Spectral gap of a quantum graph with twelve vertices and twelve wires

The wires are AB, AC, AH, BD, BI, DJ, EF, EG, FK, GL of length 1; DE, FG of length 2. The Hamiltonian is −d²/dx², with ψ continuous and outgoing slopes that add up to zero at each vertex, so λ₁ = 0. Bound the gap λ₂. Does an extra wire raise it or lower it?

Bounds are rounded outwards (lower ones down, upper ones up). Percentages and ratios come from the printed bounds.

Cutting AB, AC, AH, BD, BI, DE, DJ, FK or GL disconnects the graph, so rearrangement compares it only with an interval of the same length 14 (Nicaise): λ₂ ≥ π²/196 ≥ 0.0503.

From above, take ψ linear on each wire, with A = 10, B = 8, C = 11, D = 4, E = −6, F = −8, G = −8, H = 11, I = 8, J = 4, K = −8, L = −8.

wire | ℓ | ∫ψ′² | ∫ψ | ∫ψ²
AB | 1 | 4 | 9 | 244/3
AC | 1 | 1 | 21/2 | 331/3
AH | 1 | 1 | 21/2 | 331/3
BD | 1 | 16 | 6 | 112/3
BI | 1 | 0 | 8 | 64
DE | 2 | 50 | −2 | 56/3
DJ | 1 | 0 | 4 | 16
EF | 1 | 4 | −7 | 148/3
EG | 1 | 4 | −7 | 148/3
FG | 2 | 0 | −16 | 128
FK | 1 | 0 | −8 | 64
GL | 1 | 0 | −8 | 64
all | 14 | 80 | 0 | 2378/3

Its mean is zero, so λ₂ ≤ 80/(2378/3) = 120/1189 ≤ 0.1010.

On all such functions, ∫ψ′² − 0.099∫ψ² has the diagonal (2.901, 2.901, 0.967, 2.368, 2.368, 2.368, 2.368, 0.967, 0.967, 0.967, 0.967, 0.967) and the off-diagonals −1.0165 for ℓ = 1 and −0.533 for ℓ = 2. Of its pivots 2.90, 2.54, 0.561, 1.93, 2.22, 1.90, 1.38, 0.232, −0.0028, 75.4, 0.306, 0.0024, one is negative, so these functions' gap exceeds 0.099. The rest of a general ψ vanishes at the vertices, adds its energy without a cross term, and costs at least π²/4. By Cauchy–Schwarz, 1/λ₂ ≤ 1/0.099 + 4/π², so λ₂ ≥ 0.09518. Dividing the wires into equal elements, the same two arguments give:

length | nodes | lower | upper | width/upper | time
1 | 14 | 0.09782 | 0.09881 | 1.0% | 2 ms
1/2 | 28 | 0.09795 | 0.09820 | 0.25% | 2 ms
1/4 | 56 | 0.097988 | 0.098050 | 0.063% | 3 ms
1/8 | 112 | 0.097996 | 0.098013 | 0.017% | 8 ms

On a wire of length ℓ, a solution of energy k² is fixed by its end values, which allows an exact count. The number of levels below k² is Σ⌊kℓ/π⌋ plus the number of negative Gaussian pivots of the vertex matrix with diagonal Σ cot kℓ and off-diagonals −1/sin kℓ.

Here every kℓ is below π, so only the pivots count.

k | pivots, A to L | count
0.31304 | 9.27, 8.13, 1.79, 6.15, 7.09, 6.07, 4.39, 0.741, −0.0067, 324, 0.976, 0.00021 | 1
0.31305 | 9.27, 8.13, 1.79, 6.15, 7.09, 6.07, 4.39, 0.741, −0.0069, 318, 0.976, −3.1×10⁻⁵ | 2

The count alone gives 0.0979940 ≤ λ₂ ≤ 0.0980004, and its lower bound is 1.9 times the first one. The elements' best lower bound is sharper, so in all 0.097996 ≤ λ₂ ≤ 0.0980004.

An extra wire adds both a connection and some length. The same count is repeated for four of the 66 pairs of vertices, starting where the trial ψ differs most.

added | ℓ | trial ψ at its vertices | new λ₂ ≥ | new λ₂ ≤ | change of midpoint
CF | 1 | 11, −8 | 0.25705 | 0.25706 | +162%
CF | 3 | 11, −8 | 0.18453 | 0.18454 | +88%
CF | 8 | 11, −8 | 0.11115 | 0.11116 | +13%
BL | 1 | 8, −8 | 0.20860 | 0.20861 | +113%
BL | 3 | 8, −8 | 0.15887 | 0.15888 | +62%
BL | 8 | 8, −8 | 0.11025 | 0.11026 | +13%
CJ | 1 | 11, 4 | 0.10295 | 0.10296 | +5.1%
CJ | 3 | 11, 4 | 0.088192 | 0.088193 | −10%
CJ | 8 | 11, 4 | 0.064484 | 0.064485 | −34%
EL | 1 | −6, −8 | 0.095400 | 0.095401 | −2.7%
EL | 3 | −6, −8 | 0.085598 | 0.085599 | −13%
EL | 8 | −6, −8 | 0.066857 | 0.066859 | −32%

Among these, the largest rise is 162%, for CF of length 1, and the largest fall is 34%, for CJ of length 8.